Three lower bounds compared for a hindered plane rotor

(a) A plane rotor has H = −d²/dθ² + V with V = −(1/10) cos θ − (1/2) cos 2θ, on 2π-periodic functions and in units of its rotational constant. E₀ is its lowest energy. Bound E₀ by a solvable potential, by a factorization and by Temple's inequality.
(b) As in (a), with V = −(1/2) cos θ − (1/2) cos 2θ.

Bounds are rounded outwards (lower ones down, upper ones up), and energy variances are rounded up. Gaps, percentages and ratios of misses come from the rounded numbers as printed.

(a) The ground state has no node, so work among states even in θ. With c = cos θ ∈ [−1, 1], V = −c² − c/10 + 1/2.

Without V, level n is n². Since
  V + 3/5 = −c² − c/10 + 11/10 = (1 − c)(c + 11/10) ≥ 0
min–max gives E₀ ≥ −3/5.

For real W(θ), integrating ‖ψ′ + Wψ‖² by parts gives H = A†A + U, with A = d/dθ + W and U = V + W′ − W². As A†A ≥ 0, E₀ ≥ inf U, and a number lies under U if the difference can be written with no negative term. With W = (bc + a) sin θ, U = b²c⁴ + 2abc³ + (a² − b² + 2b − 1)c² + (−2ab + a − 1/10)c − a² − b + 1/2, and inf U is largest near a = 0.132 and b = 0.453. For W = (7c/16 + 1/8) sin θ,
  W′ = 7c²/8 + c/8 − 7/16 and W² = −49c⁴/256 − 7c³/64 + 45c²/256 + 7c/64 + 1/64
  U = 49c⁴/256 + 7c³/64 − 77c²/256 − 27c/320 + 3/64
  U + 7/80 = (c + 1)[(c − 3/4)²(49c/256 + 105/512) + (779/40960 − 77c/4096)] ≥ 0
so E₀ ≥ −7/80 = −0.0875.

Let E₁ be the next level in this sector. Without V, level n is n². Since
  V + 3/5 = −c² − c/10 + 11/10 = (1 − c)(c + 11/10) ≥ 0
min–max gives E₁ ≥ 1 − 3/5 = 2/5. If E₁ ≥ ρ, then (H − E₀)(H − ρ) ≥ 0, so a state of mean energy η < ρ and variance σ² gives Temple's bounds η − σ²/(ρ − η) ≤ E₀ ≤ η.

For ψ = 1 + c/10 + 3c²/10, Hψ = −3c⁴/10 − 13c³/100 + 17c²/50 + c/20 − 1/10. Averaging over the normalized measure, ⟨cⁿ⁺²⟩/⟨cⁿ⟩ = (n + 1)/(n + 2) and odd moments vanish, so ⟨c²⟩ = 1/2, ⟨c⁴⟩ = 3/8, ⟨c⁶⟩ = 5/16 and ⟨c⁸⟩ = 35/128. Then
  ‖ψ‖² = ⟨9c⁴/100 + 3c³/50 + 61c²/100 + c/5 + 1⟩ = 27/800 + 61/200 + 1 = 1071/800
  (ψ, Hψ) = ⟨−9c⁶/100 − 69c⁵/1000 − 211c⁴/1000 − 81c³/1000 + 63c²/200 + c/25 − 1/10⟩ = −9/320 − 633/8000 + 63/400 − 1/10 = −199/4000
  ‖Hψ‖² = ⟨9c⁸/100 + 39c⁷/500 − 1871c⁶/10000 − 74c⁵/625 + 813c⁴/5000 + 3c³/50 − 131c²/2000 − c/100 + 1/100⟩ = 63/2560 − 1871/32000 + 2439/40000 − 131/4000 + 1/100 = 1397/320000
so η = (−199/4000)/(1071/800) = −199/5355 and σ² = (1397/320000)/(1071/800) − (199/5355)² < 0.00188. Thus E₀ ≥ −199/5355 − 0.00188/(2/5 + 199/5355) > −0.0415.

So −0.0415 ≤ E₀ ≤ −0.0371, a gap of 0.78% of the zero-point energy (0.562). Numerically (uncertified) E₀ ≈ −0.03823. On the same scale the lower bounds −0.6000, −0.0875 and −0.0415 miss it by 100%, 8.8% and 0.58%, and the upper by 0.20%. Here Temple's inequality comes 0.04927/0.00327 ≈ 15 times closer than the factorization.

(b) With c = cos θ ∈ [−1, 1], V = −c² − c/2 + 1/2.

Without V, level n is n². Since
  V + 1 = −c² − c/2 + 3/2 = (1 − c)(c + 3/2) ≥ 0
min–max gives E₀ ≥ −1.

With W = (bc + a) sin θ, U = b²c⁴ + 2abc³ + (a² − b² + 2b − 1)c² + (−2ab + a − 1/2)c − a² − b + 1/2, and inf U is largest near a = 0.519 and b = 0.274. For W = (3c/10 + 1/2) sin θ,
  W′ = 3c²/5 + c/2 − 3/10 and W² = −9c⁴/100 − 3c³/10 − 4c²/25 + 3c/10 + 1/4
  U = 9c⁴/100 + 3c³/10 − 6c²/25 − 3c/10 − 1/20
  U + 13/50 = (c − 3/4)²[(c + 1)(9c/100 + 69/200) + 27/1600] + (33/5120 − 3c/1600) ≥ 0
so E₀ ≥ −13/50 = −0.26.

Without V, level n is n². Since
  V + 1 = −c² − c/2 + 3/2 = (1 − c)(c + 3/2) ≥ 0
min–max gives E₁ ≥ 1 − 1 = 0.

For ψ = 1 + 2c/3 + c²/3, Hψ = −c⁴/3 − 5c³/6 + c²/6 + c/2 − 1/6. Averaging over the normalized measure, ⟨cⁿ⁺²⟩/⟨cⁿ⟩ = (n + 1)/(n + 2) and odd moments vanish, so ⟨c²⟩ = 1/2, ⟨c⁴⟩ = 3/8, ⟨c⁶⟩ = 5/16 and ⟨c⁸⟩ = 35/128. Then
  ‖ψ‖² = ⟨c⁴/9 + 4c³/9 + 10c²/9 + 4c/3 + 1⟩ = 1/24 + 5/9 + 1 = 115/72
  (ψ, Hψ) = ⟨−c⁶/9 − c⁵/2 − 5c⁴/6 − 5c³/9 + 4c²/9 + 7c/18 − 1/6⟩ = −5/144 − 5/16 + 2/9 − 1/6 = −7/24
  ‖Hψ‖² = ⟨c⁸/9 + 5c⁷/9 + 7c⁶/12 − 11c⁵/18 − 25c⁴/36 + 4c³/9 + 7c²/36 − c/6 + 1/36⟩ = 35/1152 + 35/192 − 25/96 + 7/72 + 1/36 = 89/1152
so η = (−7/24)/(115/72) = −21/115 and σ² = (89/1152)/(115/72) − (21/115)² < 0.0151. Thus E₀ ≥ −21/115 − 0.0151/(21/115) > −0.2653.

So −0.2600 ≤ E₀ ≤ −0.1826, a gap of 9.5% of the zero-point energy (0.816). Numerically (uncertified) E₀ ≈ −0.18444. On the same scale the lower bounds −1.0000, −0.2600 and −0.2653 miss it by 100%, 9.3% and 9.9%, and the upper by 0.23%.